A sum of squares for a compass model in a field on an open chain of four sites

Each site has a spin ½ with Pauli matrices X, Y, Z, and a string is a product of these. Enclose the lowest eigenvalue E₀ of
  (a) H = 3X₁X₂ − 3Z₂Z₃ + 3X₃X₄ − 2X₁ − 2X₂ − 2X₃ − 2X₄ − Z₁ − Z₂ − Z₃ − Z₄
  (b) H = −3Z₁Z₂ + 2X₂X₃ − 3Z₃Z₄ − Y₁ − Y₂ − Y₃ − Y₄

Bounds are rounded outwards (lower ones down, upper ones up). Unless stated otherwise, percentages come from the rounded numbers as printed.

(a) Giving each term its own lowest eigenvalue, E₀ ≥ −21. The aim is to write the energy as a constant plus squares A†A, whose means cannot be negative. H is unchanged by the site permutation (1 4)(2 3). Average the ground state over the group that this generates, and write ≃ between operators that then have equal means. Then H ≃ 6X₁X₂ − 3Z₂Z₃ − 4X₁ − 4X₂ − 2Z₁ − 2Z₂. In A†A, two strings with real coefficients leave a cross term only if they commute, and a relative factor i reverses that. Take
  A₁ = 9 − 4Z₂Z₃ + 6X₃X₄ − 4X₃ − 2X₄ − 4Z₃
    A₁² = 169 − 72Z₂Z₃ + 124X₃X₄ − 96X₃ − 84X₄ − 72Z₃ + 16Z₂Z₃X₄ + 32Z₂ + 16Z₃X₄ ≃ 169 − 72Z₂Z₃ + 124X₁X₂ − 96X₂ − 84X₁ − 40Z₂ + 16X₁Z₂Z₃ + 16X₁Z₂
  A₂ = 8X₁X₂ − X₂ + 3Z₁ + 2iY₂ + 6iY₁X₂ + 2iY₂Z₃
    A₂†A₂ = 118 − 16X₁ − 32X₁Z₂ − 96Z₁ − 32X₁Z₂Z₃ − 6Z₁X₂ + 4Z₂ + 4Z₂Z₃ + 36X₁X₂ + 8Z₃ ≃ 118 − 16X₁ − 32X₁Z₂ − 96Z₁ − 32X₁Z₂Z₃ − 6Z₁X₂ + 12Z₂ + 4Z₂Z₃ + 36X₁X₂
Let W = 2A₁² + A₂†A₂, and compare it with the energy term by term:
operator | coefficient in W | in 48H
X₁X₂ | 2·124 + 36 = 284 | 288
Z₂Z₃ | 2·(−72) + 4 = −140 | −144
X₁ | 2·(−84) − 16 = −184 | −192
X₂ | 2·(−96) = −192 | −192
Z₁ | −96 | −96
Z₂ | 2·(−40) + 12 = −68 | −96
X₁Z₂Z₃ | 2·16 − 32 = 0 | 0
X₁Z₂ | 2·16 − 32 = 0 | 0
Z₁X₂ | −6 | 0
1 | 2·169 + 118 = 456 | 0
So 48H ≃ W − 456 + 4X₁X₂ − 4Z₂Z₃ − 8X₁ − 28Z₂ + 6Z₁X₂. As ⟨W⟩ ≥ 0 and no string's mean exceeds 1 in size, E₀ ≥ (−456 − 4 − 4 − 8 − 28 − 6)/48 = −253/24 ≥ −10.5417.

For an upper bound, take these blocks side by side (unnormalized, with Z = 1 on ↑):
  5|↑↑⟩ + 2|↓↑⟩ − |↓↓⟩ on sites 1 and 2, with ⟨X₁⟩ = ⟨Z₁⟩ = 2/3, ⟨X₂⟩ = −2/15, ⟨Z₂⟩ = 14/15, ⟨X₁X₂⟩ = −1/3
  5|↑↑⟩ + 2|↑↓⟩ − |↓↓⟩ on sites 3 and 4, with ⟨X₃⟩ = −2/15, ⟨Z₃⟩ = 14/15, ⟨X₄⟩ = ⟨Z₄⟩ = 2/3, ⟨X₃X₄⟩ = −1/3
A term's mean is the product of its parts' means in the blocks. This gives ⟨H⟩ = 3·(−1/3) − 3·(14/15)·(14/15) + 3·(−1/3) − 2·(2/3) − 2·(−2/15) − 2·(−2/15) − 2·(2/3) − 2/3 − 14/15 − 14/15 − 2/3 = −746/75 ≤ −9.9466.

Hence −10.5417 ≤ E₀ ≤ −9.9466, a gap of 6.0% of the trial energy's depth below the spectrum's mean (at 0). Numerically (uncertified) E₀ ≈ −9.9932, so the lower bound has 92% of the slack. Of the unrounded lower bound's slack in the ground state, in shares rounded to add up, the squares in turn hold 26%, 18%, and the leftover terms 56%.

(b) Term by term, E₀ ≥ −12. Average as before. Then H ≃ −6Z₁Z₂ + 2X₂X₃ − 2Y₁ − 2Y₂. Take
  A₁ = 4 + X₂X₃ − 4Z₃Z₄ − 2iZ₃X₄
    A₁†A₁ = 37 + 8X₂X₃ − 32Z₃Z₄ − 4X₂Y₃X₄ − 16Y₄ ≃ 37 + 8X₂X₃ − 32Z₁Z₂ − 4X₁Y₂X₃ − 16Y₁
  A₂ = 2 + 6X₂X₃ − 4iZ₂X₃ + iZ₃X₄ + 4iZ₁Y₂X₃
    A₂†A₂ = 73 + 24X₂X₃ − 48Y₂ + 12X₂Y₃X₄ − 48Z₁Z₂ ≃ 73 + 24X₂X₃ − 48Y₂ + 12X₁Y₂X₃ − 48Z₁Z₂
Let W = 3A₁†A₁ + A₂†A₂:
operator | in W | in 24H
Z₁Z₂ | 3·(−32) − 48 = −144 | −144
X₂X₃ | 3·8 + 24 = 48 | 48
Y₁ | 3·(−16) = −48 | −48
Y₂ | −48 | −48
X₁Y₂X₃ | 3·(−4) + 12 = 0 | 0
1 | 3·37 + 73 = 184 | 0
So 24H ≃ W − 184. As ⟨W⟩ ≥ 0, E₀ ≥ −23/3 ≥ −7.6667.

For an upper bound, start from the state with Y₁ = Y₂ = Y₃ = Y₄ = 1. With c = cos θ and s = sin θ, U = exp(iθG/2) has U†PU = cP + i·sPG if P anticommutes with G. Apply U in turn for
  G = X₃Z₄, c₁ = 3/5, s₁ = −4/5
  G = X₁Z₂, c₂ = 3/5, s₂ = −4/5
  G = X₂Z₃, c₃ = 24/25, s₃ = −7/25
  G = Z₂X₃, c₄ = 40/41, s₄ = −9/41
Only products of the fixed strings have nonzero means in the starting state, so ⟨Z₁Z₂⟩ = −s₂c₃ = 96/125, ⟨X₂X₃⟩ = c₁s₃c₄ + c₂c₃s₄ = −1488/5125, ⟨Z₃Z₄⟩ = −s₁c₄ = 32/41, ⟨Y₁⟩ = c₂ = 3/5, ⟨Y₂⟩ = c₂c₃c₄ − c₁s₃s₄ = 2691/5125, ⟨Y₃⟩ = c₁c₃c₄ − c₂s₃s₄ = 2691/5125, ⟨Y₄⟩ = c₁ = 3/5. This gives ⟨H⟩ = −3·(96/125) + 2·(−1488/5125) − 3·(32/41) − 3/5 − 2691/5125 − 2691/5125 − 3/5 ≤ −7.4762.

Hence −7.6667 ≤ E₀ ≤ −7.4762, a gap of 2.5% of the trial energy's depth below the spectrum's mean (at 0). Numerically E₀ ≈ −7.5633, so the lower bound has 54% of the slack. The squares hold 47%, 53%.